Extended Bose–Hubbard model on the simple cubic lattice at filling 1/2

Each site of the infinite simple cubic lattice holds any number of bosons, n = b†b. A site has 6 neighbours.
H = −Σ_⟨ij⟩ K_ij + Σ_⟨ij⟩ n_i n_j + Σ u_i, with K_ij = b_i†b_j + h.c. and u = (5/2)n(n − 1).
Bound e, the lowest energy per site at mean density ⟨n⟩ = 1/2.

Bounds and percentage ranges are rounded outwards (lower ends down, upper ends up). Gaps and other percentages come from the printed numbers.

Anderson's bound writes H as a sum of overlapping cluster Hamiltonians h, each at least its lowest level. A chemical potential handles the density: replacing u by v = u + n shifts e by 0.5. Each h conserves N = Σ n, so small N can be diagonalized (levels at or near the minimum are rounded down, to certified floors). For the tail of large N, h is bounded by a sum of one-site floors, since ±K_ij ≤ n_i + n_j, and n_i n_j ≥ 0.
A bond has h = −K₁₂ + n₁n₂ + (1/6)(v₁ + v₂). On |1, 1⟩, |2, 0⟩ (symmetrized) it is [4/3, −2; −2, 7/6]. For N = 0…5 the lowest levels are 0, −0.8334, −0.752, 0.245, 2.155, 4.98. For whole n the floor is (5/12)n² − 1.25n ≥ n − 3 on each end, so h ≥ N − 6, which is at least 0 from N = 6 on. So e ≥ −0.5 + 3 × (−0.8334) ≥ −3.001.

For the star of bonds around a site, let h be 0.62u + 0.81n at the centre, plus the mean of 0.38u + 0.78n − 3K + 3n n_centre over its 6 neighbours. For N = 0…6 the lowest levels are 0, −0.801, −1.144, −1.2775, −1.2767, −1.175, −0.992, and none is below −0.736 from there to N = 22. For whole n the floor is 1.55n² − 3.74n ≥ 0.6n − 2.79 on the centre and (19/120)n² − (317/600)n ≥ 0.6n − 1.98 on each of 6 tips, so h ≥ 0.6N − 14.67, which is at least −0.87 from N = 23 on. The stars add up to H with u replaced by u + 1.59n, so e ≥ −0.795 − 1.2775 ≥ −2.073.

Trial states bound e from above. The best Gutzwiller product of one-site states that was found has probabilities P(0), P(1), … ≈ 0.566, 0.371, 0.059, 0.004, <0.001, … with |⟨b⟩| = 0.69. From its unrounded amplitudes, on-site energy 0.3501, neighbours' interaction 0.75 and hopping −2.8876 give e ≤ −1.787. Products of clusters of 2 sites, holding 1/6 of the bonds, give −1.802. Those of 4 sites, holding 1/3 of the bonds, give −1.817.

In the table, a cluster's bonds first have equal weights within a class, each with its share of its ends. Then each u, n, K_ij and n_i n_j gets its own weight. The chemical potential is optimized for every entry. Sectors up to the listed N are certified one by one, on symmetric states, which hold the lowest level by Perron–Frobenius. An asterisk means that the tail's floor is reached, so a higher N could do better. Gaps from the reweighted bounds to −1.817 are relative to T = 2.87, the size of the hopping energy in the cluster product.
clusters | sites | N ≤ | states in the largest sector | e ≥ (equal) | e ≥ (reweighted) | gap | seconds
bonds | 2 | 24 | 13 | −3.001 | −3.001 | 41% | 0.06
4-rings | 4 | 12 | 72 | −2.381 | −2.381 | 20% | 0.06
two 4-rings on one bond | 6, 6 | 28 | 59704 | −2.227 | −2.183* | 13% | 110
stars | 7 | 26 | 4542 | −2.085 | −2.073 | 8.9% | 4

Once averaged over the lattice's symmetries, a state has the same ⟨n⟩, ⟨u⟩ and ⟨K⟩ throughout each class, and reweighting exploits that. The optimum of the equally weighted stars has these uncertified averages:
part | averages | its best share of the class's u or K
α: 1 site of degree 6 | ⟨n⟩ = 0.56, ⟨u⟩ = 0.40 | 0.62
β: 6 sites of degree 1 | ⟨n⟩ = 0.44, ⟨u⟩ = 0.20 | 0.38
6 bonds α–β | ⟨K⟩ = 0.97 | 1.00
After reweighting, ⟨u⟩ = 0.30 on sites and ⟨K⟩ = 0.98 on bonds. Leaving the weights of n or of u unoptimized gives −2.073 or −2.077. With all weights free, also making equivalent sites agree on every P(n) up to n = 4 adds nothing visible. At the reweighted optimum (−2.073) the 7-site cluster has N = 3 and 4 with weights 0.50 and 0.50, and P(n) ≈ 0.557, 0.387, 0.054, 0.002, <0.001, … on a site of degree 6, against 0.565, 0.374, 0.058, 0.003, <0.001, … in the cluster product. Thus −2.073 ≤ e ≤ −1.817, and the Gutzwiller bound is too high by 1.0% to 10% of T.

With the hopping scaled by s, using reweighted stars:
s | e ≥ | Gutzwiller e ≤ | its largest |⟨b⟩|
1/4 | −0.084 | 0.001 | 0
1/2 | −0.628 | −0.378 | 0.67
3/4 | −1.343 | −1.072 | 0.69
5/4 | −2.809 | −2.513 | 0.70
3/2 | −3.549 | −3.246 | 0.70
2 | −5.036 | −4.722 | 0.70
As e is concave in s, the true hopping energy at s = 1 is at least (−5.036 + 1.817)/1 = −3.219 and at most (−1.817 + 0.628)/0.5 = −2.378.